Do 5fπ and 5gπ cross in AlHe¹⁴⁺?

An electron in ℝ³ has H = −½Δ − 13/r_A − 2/r_B in atomic units, with A and B fixed R apart. In ξ = (r_A+r_B)/R and η = (r_B−r_A)/R, the level 5fπ has axial angular momentum m = 1, one node in ξ and 2 nodes in η, and 5gπ has m = 1, no node in ξ and 3 nodes in η (the names are those of the united atom). Are their energies E(R) ever equal?

Bounds are rounded outwards (lower ones down, upper ones up). The column "apart by at least" and the percentage come from the printed bounds.

5fπ starts from charge 15's 5f as −9/2 − (39/175)R². 3pπ, 4dπ and 5fπ never cross, so at large R they end at −169/18 (n = 3 on A), −169/32 (n = 4 on A) and −169/50 (n = 5 on A), 5fπ with parabolic numbers n₁ = 1, n₂ = 2. There it is about −169/50 − 2/R − 15/(13R²).
5gπ starts from charge 15's 5g as −9/2 − 0.1148R². 2pπ, 3dπ, 4fπ and 5gπ never cross, so at large R they end at −169/8 (n = 2 on A), −169/18 (n = 3 on A), −169/32 (n = 4 on A) and −169/50 (n = 5 on A), 5gπ with parabolic numbers n₁ = 0, n₂ = 3. There it is about −169/50 − 2/R − 45/(13R²).
These series put 5fπ lower at small R and 5gπ lower at large R.

With E = −2p²/R², 2r_Ar_B(H−E) is the sum of X = −∂(ξ²−1)∂ + 1/(ξ²−1) + p²(ξ²−1) − 15Rξ on ξ > 1 and Y = −∂(1−η²)∂ + 1/(1−η²) + p²(1−η²) − 11Rη on |η| < 1. 5fπ pairs X's second eigenvalue α with Y's third β, and 5gπ the lowest with the fourth. As α + β grows with p and vanishes at the level, a level is above a trial energy exactly when its α + β > 0 there. On Laguerre and Legendre series, X and Y are diagonal plus a sum of squares. Dropping the squares beyond a cut gives exact floors under α and β, and zeroing the coefficients beyond it gives ceilings.
At R = 0.7 and p = 1.058, 5fπ has α ≤ −13.12 and β ≤ 13.08, so α + β ≤ −0.04; 5gπ has α ≥ −20.86 and β ≥ 20.90, so α + β ≥ 0.04. So 5fπ < −2(1.058/0.7)² < 5gπ.
At R = 1.1 and p = 1.67, 5fπ has α ≥ −14.47 and β ≥ 14.56, so α + β ≥ 0.09; 5gπ has α ≤ −22.39 and β ≤ 22.26, so α + β ≤ −0.13. So 5gπ < −2(1.67/1.1)² < 5fπ.
Hence they cross between 0.7 and 1.1. At 1.1, cuts at N Laguerre and L Legendre terms give:
N | L | 5gπ | 5fπ | apart by at least | time
3 | 5 | [−5.22, −4.51] | [−4.86, −4.45] | overlap | 10 ms
4 | 7 | [−4.6503, −4.6403] | [−4.5873, −4.5847] | 0.053 | 10 ms
4 | 9 | [−4.6411, −4.6408] | [−4.5861, −4.5848] | 0.0547 | 10 ms

Bisecting [0.7, 1.1], with cuts that enclose each level to 1/30 of their difference before rounding:
R | 5fπ | 5gπ | lower | N, L (each the larger of the two levels')
0.9 | [−4.5984, −4.5983] | [−4.5955, −4.5954] | 5fπ | 5, 8
1 | [−4.597, −4.595] | [−4.618, −4.617] | 5gπ | 5, 8
0.95 | [−4.5979, −4.5978] | [−4.6064, −4.6061] | 5gπ | 5, 8
0.92 | [−4.5984, −4.5983] | [−4.5997, −4.5996] | 5gπ | 5, 9
0.91 | [−4.59842, −4.59839] | [−4.59754, −4.59752] | 5fπ | 5, 9
0.915 | [−4.59840, −4.59839] | [−4.59860, −4.59859] | 5gπ | 6, 9
0.912 | [−4.59841, −4.59840] | [−4.59796, −4.59795] | 5fπ | 6, 9
A crossing lies in [0.912, 0.915], a range of 0.33%. The product RE falls as R grows, by the virial theorem, so the energy there is between 0.915×(−4.5984)/0.912 ≥ −4.614 and 0.912×(−4.5984)/0.915 ≤ −4.583, using long cuts for 5fπ's floor at 0.915 and its ceiling at 0.912.

There, uncertified, 5fπ has kinetic energy 4.60, ⟨ξ⟩ = 2.71 and ⟨η⟩ = −0.12 in its eigenfunctions of X and Y, and 5gπ has 4.79, 3.22 and −0.11, so the slopes differ by 0.19/0.912 ≈ 0.21. Both have m = 1, yet the non-crossing rule fails, because α is a further conserved quantity: about −13.8 for 5fπ and −21.6 for 5gπ.

Since RE falls, on a stretch [x, y] the difference 5fπ − 5gπ is at least (y × 5fπ's floor at y − x × 5gπ's ceiling at x)/y:
on [2.25, 2.5], (2.25×4.75 − 2.5×4.19)/2.5 ≥ 0.0850;
on [2.05, 2.25], (2.05×4.77 − 2.25×4.26)/2.25 ≥ 0.0860;
on [1.89, 2.05], (1.89×4.78 − 2.05×4.32)/2.05 ≥ 0.0869;
on [1.77, 1.89], (1.77×4.77 − 1.89×4.37)/1.89 ≥ 0.0971;
on [1.67, 1.77], (1.67×4.76 − 1.77×4.41)/1.77 ≥ 0.0810;
on [1.584, 1.67], (1.584×4.75 − 1.67×4.44)/1.67 ≥ 0.0653;
on [1.513, 1.584], (1.513×4.73 − 1.584×4.47)/1.584 ≥ 0.0479;
on [1.1, 1.102], (1.1×4.64 − 1.102×4.586)/1.102 ≥ 0.0455.
With 16 more such stretches, not shown, that excludes a crossing from 1.1 to 2.5.